Local energies of the spin-(1, ½) Ising bond-alternating chain with single-ion anisotropy and a field along x

Each cell n ∈ ℤ has spins aₙ and bₙ of lengths 1 and ½ (ħ = 1), and

H = Σₙ [aᶻₙbᶻₙ − 1.5 bᶻₙaᶻₙ₊₁ + (aᶻₙ)² − 0.75 (aˣₙ + bˣₙ)].

Bound the ground-state energy per cell, e, by Barta's inequality with Jastrow functions.

Bounds are rounded outwards (lower ones down, upper ones and ⟨H⟩ up), but values after ≈ are rounded to the nearest. Gaps come from the printed bounds.

No off-diagonal element in the z basis is positive. The ground state is then nonnegative, so for any ψ > 0, e is an average of the local energy Hψ/ψ per cell over configurations, and at least its minimum. For spins of length s and z component m, put ψ = φ Π √binomial(2s, s + m). A step from m to m ± 1 then contributes s ∓ m in place of a square root. A pattern lists the sites in the order a₁, b₁, a₂, … and repeats. In patterns, +, 0 and − are m = 1, 0 and −1.

For φ = 1 the local energy is −0.375 on +↑, 0.125 on +↓, −1.125 on 0↑, −0.125 on +↑+↓, −1.25 on +↓0↑ and −1.375 on +↓−↑, and a search of all patterns finds nothing lower than −1.375.

For φ = Πₙ u^((aᶻₙ)²), lowering aᶻₙ multiplies φ by u^(−2aᶻₙ + 1); lowering bᶻₙ, by 1 (with the values before the move).

pattern | local energy | at u = 7/6
+↑ | 0.375 − 0.75u⁻¹ | −0.2679
+↓ | 0.875 − 0.75u⁻¹ | 0.2321
0↑ | −0.375 − 0.75u | −1.2500
+↑+↓ | 0.625 − 0.75u⁻¹ | −0.0179
+↓0↑ | −0.5 − 0.375(u⁻¹ + u) | −1.2589
+↓−↑ | −0.625 − 0.75u⁻¹ | −1.2679

Each piece of the local energy depends on at most two consecutive spins, so a configuration is a path through overlapping words, and the lowest is a cycle. The table shows a few, including the lowest from a search of them all, the pattern +↓−↑, so e ≥ −71/56 ≈ −1.2679.

For φ = Πₙ u^((aᶻₙ)²) v^(2 aᶻₙbᶻₙ) w^(2 bᶻₙaᶻₙ₊₁), lowering aᶻₙ multiplies φ by u^(−2aᶻₙ + 1) v^(−2bᶻₙ) w^(−2bᶻₙ₋₁); lowering bᶻₙ, by v^(−2aᶻₙ) w^(−2aᶻₙ₊₁).

pattern | local energy | at u = 7/10, v = 3/4, w = 4/3
+↑ | 0.75 − 0.75u⁻¹v⁻¹w⁻¹ − 0.375v⁻²w⁻² | −0.6964
+↓ | 1.25 − 0.75u⁻¹vw − 0.375v²w² | −0.1964
0↑ | −0.375 − 0.375(uv⁻¹w⁻¹ + uvw) | −0.9000
+↑+↓ | 1 − 0.375(u⁻¹v⁻¹w + u⁻¹vw⁻¹) − 0.1875(v⁻²w⁻² + v²w²) | −0.6287
+↑−↓ | 2.25 − 0.75u⁻¹v⁻¹w − 0.375v⁻²w² | −0.8399
+↓0↑ | −0.125 − 0.375u⁻¹vw⁻¹ − 0.1875(w⁻² + v² + uv⁻¹w + uvw⁻¹) | −0.9444
+↓−↑ | −0.25 − 0.75u⁻¹vw⁻¹ − 0.375v²w⁻² | −0.9713
0↑0↓ | −0.375 − 0.375(uv⁻¹w + uvw⁻¹) | −0.98932

With words of three spins, the search finds no cycle below the pattern 0↑0↓, so e ≥ −0.9894.

A matrix-product state of bond dimension 16 gives e ≤ −0.8885. Each row below optimizes one factor for every product of z components of its type and of even degree. Distances count places in the order above. The factors printed above were simplified, so a row of the same type can do better. A gap is the distance to −0.8885 as a fraction of that bound's depth below the infinite-temperature energy of 2/3.

products | factors | e ≥ | gap | some lowest patterns | ⟨H⟩ in ψ | time
one site | 1 | −1.261 | 24% | 0↓, +↓−↑ | −0.532 | 0.01 s
pairs, distance ≤ 1 | 3 | −0.976 | 5.6% | +↑−↓, +↓−↑, 0↑0↓ | −0.876 | 0.01 s
pairs, distance ≤ 2 | 5 | −0.917 | 1.8% | 0↑, +↑−↓, +↓−↑ | −0.8861 | 0.01 s
pairs, distance ≤ 3 | 7 | −0.914 | 1.6% | 0↑, 0↓, +↑0↑ | −0.8869 | 0.06 s
pairs, distance ≤ 4 | 9 | −0.908 | 1.3% | 0↑, 0↓, 0↓−↑ | −0.8873 | 0.1 s
pairs, distance ≤ 5 | 11 | −0.907 | 1.2% | 0↑, 0↓, +↑−↓ | not computed | 0.6 s
degree ≤ 4, distance ≤ 2 | 9 | −0.909 | 1.3% | 0↑, 0↓, +↓−↑ | −0.8872 | 0.05 s
degree ≤ 4, distance ≤ 3 | 19 | −0.902 | 0.87% | +↑, +↓, 0↑ | −0.88826 | 0.5 s

So local energies and that state give −0.902 ≤ e ≤ −0.8885. The lower bound comes from the optimized factors of the row “degree ≤ 4, distance ≤ 3”, by a separate certificate that is not printed. For comparison, locally translation-invariant density matrices on five spins give e ≥ −0.8943 (0.08 s), a gap of 0.0058, which is 2.3 times narrower than the 0.0135 of local energies. Altogether, with those density matrices, −0.8943 ≤ e ≤ −0.8885.